Anticommuting sets for a Kitaev–Γ model on an open chain of four sites

Each site has a spin ½ with Pauli matrices X, Y, Z, and a string is a product of these. Enclose the lowest eigenvalue E₀ of
  (a) H = −Z₁Z₂ + X₂X₃ − Z₃Z₄ + X₁Y₂ + Y₁X₂ + Y₂Z₃ + Z₂Y₃ + X₃Y₄ + Y₃X₄
  (b) H = −2X₁X₂ − Z₂Z₃ − 2X₃X₄ − Y₁Z₂ − Z₁Y₂ − X₂Y₃ − Y₂X₃ − Y₃Z₄ − Z₃Y₄

Bounds are rounded outwards (lower ones down, upper ones up). Percentages come from the rounded numbers as printed.

(a) Giving each term its own lowest eigenvalue, E₀ ≥ −9. These terms anticommute:
  Z₁Z₂ with X₂X₃, Y₂Z₃
  X₂X₃ with Z₃Z₄, X₁Y₂, Y₃X₄
  Z₃Z₄ with Z₂Y₃
  X₁Y₂ with Z₂Y₃
  Y₁X₂ with Y₂Z₃, Z₂Y₃
  Y₂Z₃ with X₃Y₄, Y₃X₄
  Z₂Y₃ with X₃Y₄
A sum Σ aP of mutually anticommuting strings squares to Σ a², so it is at least −√(Σ a²). Splitting the terms into such groups,
  X₂X₃ + Y₃X₄ ≥ −√(1 + 1) = −√2
  Y₂Z₃ + X₃Y₄ ≥ −√(1 + 1) = −√2
  Z₂Y₃ − Z₃Z₄ ≥ −√(1 + 1) = −√2
  Y₁X₂ − Z₁Z₂ + X₁Y₂ ≥ −3 (term by term)
and E₀ ≥ −3 − 3√2 ≥ −7.2427.

Putting a = ⟨P⟩ gives Σ⟨P⟩² ≤ 1 on any such set. These inequalities can be added with weights, even where the sets overlap. The weighted sets
  1 × {Z₁Z₂, X₂X₃}
  1 × {X₂X₃, X₁Y₂}
  1 × {Y₁X₂, Y₂Z₃}
  1 × {Y₂Z₃, Y₃X₄}
  1 × {Z₃Z₄, Z₂Y₃}
  1 × {Z₂Y₃, X₃Y₄}
add up to ⟨Z₁Z₂⟩² + 2⟨X₂X₃⟩² + ⟨Z₃Z₄⟩² + ⟨X₁Y₂⟩² + ⟨Y₁X₂⟩² + 2⟨Y₂Z₃⟩² + 2⟨Z₂Y₃⟩² + ⟨X₃Y₄⟩² + ⟨Y₃X₄⟩² ≤ 6. By Cauchy–Schwarz, with each squared coupling divided by its coefficient in that sum,
  ⟨H⟩² ≤ 6·(1 + 1/2 + 1 + 1 + 1 + 1/2 + 1/2 + 1 + 1) = 45,
so E₀ ≥ −3√5 ≥ −6.7083.

For an upper bound, start from the state with Y₁X₂ = Y₃X₄ = X₃Y₄ = −1, Z₁Z₂ = 1. With c = cos θ and s = sin θ, U = exp(iθG/2) has U†PU = cP + i·sPG if P anticommutes with G. Apply U in turn for
  G = Z₁Y₂X₃, c₁ = 24/25, s₁ = 7/25
  G = Y₂X₃X₄, c₂ = 40/41, s₂ = −9/41
Only products of the fixed strings have nonzero means in the starting state, so ⟨Z₁Z₂⟩ = c₁c₂ = 192/205, ⟨X₂X₃⟩ = −s₁c₂ = −56/205, ⟨Z₃Z₄⟩ = c₁ = 24/25, ⟨X₁Y₂⟩ = −c₁ = −24/25, ⟨Y₁X₂⟩ = ⟨X₃Y₄⟩ = −c₂ = −40/41, ⟨Y₂Z₃⟩ = c₁s₂ = −216/1025, ⟨Z₂Y₃⟩ = 0, ⟨Y₃X₄⟩ = −c₁c₂ = −192/205. This gives ⟨H⟩ = −192/205 − 56/205 − 24/25 − 24/25 − 40/41 − 216/1025 − 40/41 − 192/205 = −6384/1025 ≤ −6.2282.

Hence −6.7083 ≤ E₀ ≤ −6.2282, a gap of 7.7% of the trial energy's depth below the spectrum's mean (at 0). Numerically (uncertified) E₀ ≈ −6.2915, so the lower bound has 87% of the slack. In the numerical ground state the sets have Σ⟨P⟩² ≈ 0.96, 0.96, 0.96, 0.96, 0.96, 0.96. Equality in the bound would need, among other things, ⟨X₂X₃⟩ ≈ −0.45, ⟨Y₂Z₃⟩ ≈ −0.45 and ⟨Z₂Y₃⟩ ≈ −0.45, where that state has −0.17, −0.17 and −0.17.

(b) Term by term, E₀ ≥ −11. These terms anticommute:
  X₁X₂ with Z₂Z₃, Y₂X₃
  Z₂Z₃ with X₃X₄, Z₁Y₂, Y₃Z₄
  X₃X₄ with X₂Y₃
  Y₁Z₂ with X₂Y₃, Y₂X₃
  Z₁Y₂ with X₂Y₃
  X₂Y₃ with Z₃Y₄
  Y₂X₃ with Y₃Z₄, Z₃Y₄
Grouping the terms,
  −2X₁X₂ − Y₂X₃ ≥ −√(4 + 1) = −√5
  −Z₂Z₃ − 2X₃X₄ ≥ −√(1 + 4) = −√5
  −X₂Y₃ − Z₃Y₄ ≥ −√(1 + 1) = −√2
  −Y₁Z₂ − Z₁Y₂ − Y₃Z₄ ≥ −3 (term by term)
and E₀ ≥ −3 − √2 − 2√5 ≥ −8.8864.

The weighted sets
  3 × {X₁X₂, Y₂X₃}
  2 × {Y₁Z₂, Y₂X₃}
  1 × {X₁X₂, Z₂Z₃}
  2 × {Z₂Z₃, Z₁Y₂}
  1 × {Z₂Z₃, X₃X₄}
  3 × {X₃X₄, X₂Y₃}
  2 × {Z₂Z₃, Y₃Z₄}
  2 × {X₂Y₃, Z₃Y₄}
add up to 4⟨X₁X₂⟩² + 6⟨Z₂Z₃⟩² + 4⟨X₃X₄⟩² + 2⟨Y₁Z₂⟩² + 2⟨Z₁Y₂⟩² + 5⟨X₂Y₃⟩² + 5⟨Y₂X₃⟩² + 2⟨Y₃Z₄⟩² + 2⟨Z₃Y₄⟩² ≤ 16. By Cauchy–Schwarz,
  ⟨H⟩² ≤ 16·(4/4 + 1/6 + 4/4 + 1/2 + 1/2 + 1/5 + 1/5 + 1/2 + 1/2) = 1096/15,
so E₀ ≥ −8.5480.

For an upper bound, start from the state with X₁X₂ = Z₁Y₂ = X₃X₄ = Z₃Y₄ = 1. Apply U in turn for
  G = X₁Z₂X₃, c₁ = 40/41, s₁ = −9/41
  G = X₂Z₃X₄, c₂ = 40/41, s₂ = −9/41
  G = Z₁X₂Z₃, c₃ = 40/41, s₃ = −9/41
Then ⟨X₁X₂⟩ = ⟨Y₃Z₄⟩ = c₁c₃ = 1600/1681, ⟨Z₂Z₃⟩ = s₁s₂c₃ − c₂s₃ = 18000/68921, ⟨X₃X₄⟩ = ⟨Z₁Y₂⟩ = c₂c₃ + s₁s₂s₃ = 64871/68921, ⟨Y₁Z₂⟩ = ⟨Z₃Y₄⟩ = c₁c₂ = 1600/1681, ⟨X₂Y₃⟩ = −s₂c₃ + s₁c₂s₃ = 18000/68921, ⟨Y₂X₃⟩ = −s₁ = 9/41. This gives ⟨H⟩ = −2·(1600/1681) − 18000/68921 − 2·(64871/68921) − 1600/1681 − 64871/68921 − 18000/68921 − 9/41 − 1600/1681 − 1600/1681 ≤ −8.3246.

Hence −8.5480 ≤ E₀ ≤ −8.3246, a gap of 2.7% of the trial energy's depth below the spectrum's mean (at 0). Numerically E₀ ≈ −8.3359, so the lower bound has 95% of the slack. In the ground state the sets have Σ⟨P⟩² ≈ 0.97, 0.96, 0.96, 0.96, 0.96, 0.97, 0.96, 0.96. Equality in the bound would need, among other things, ⟨X₂Y₃⟩ ≈ 0.37, ⟨Y₂X₃⟩ ≈ 0.37 and ⟨Z₂Z₃⟩ ≈ 0.31, where that state has 0.25, 0.25 and 0.22.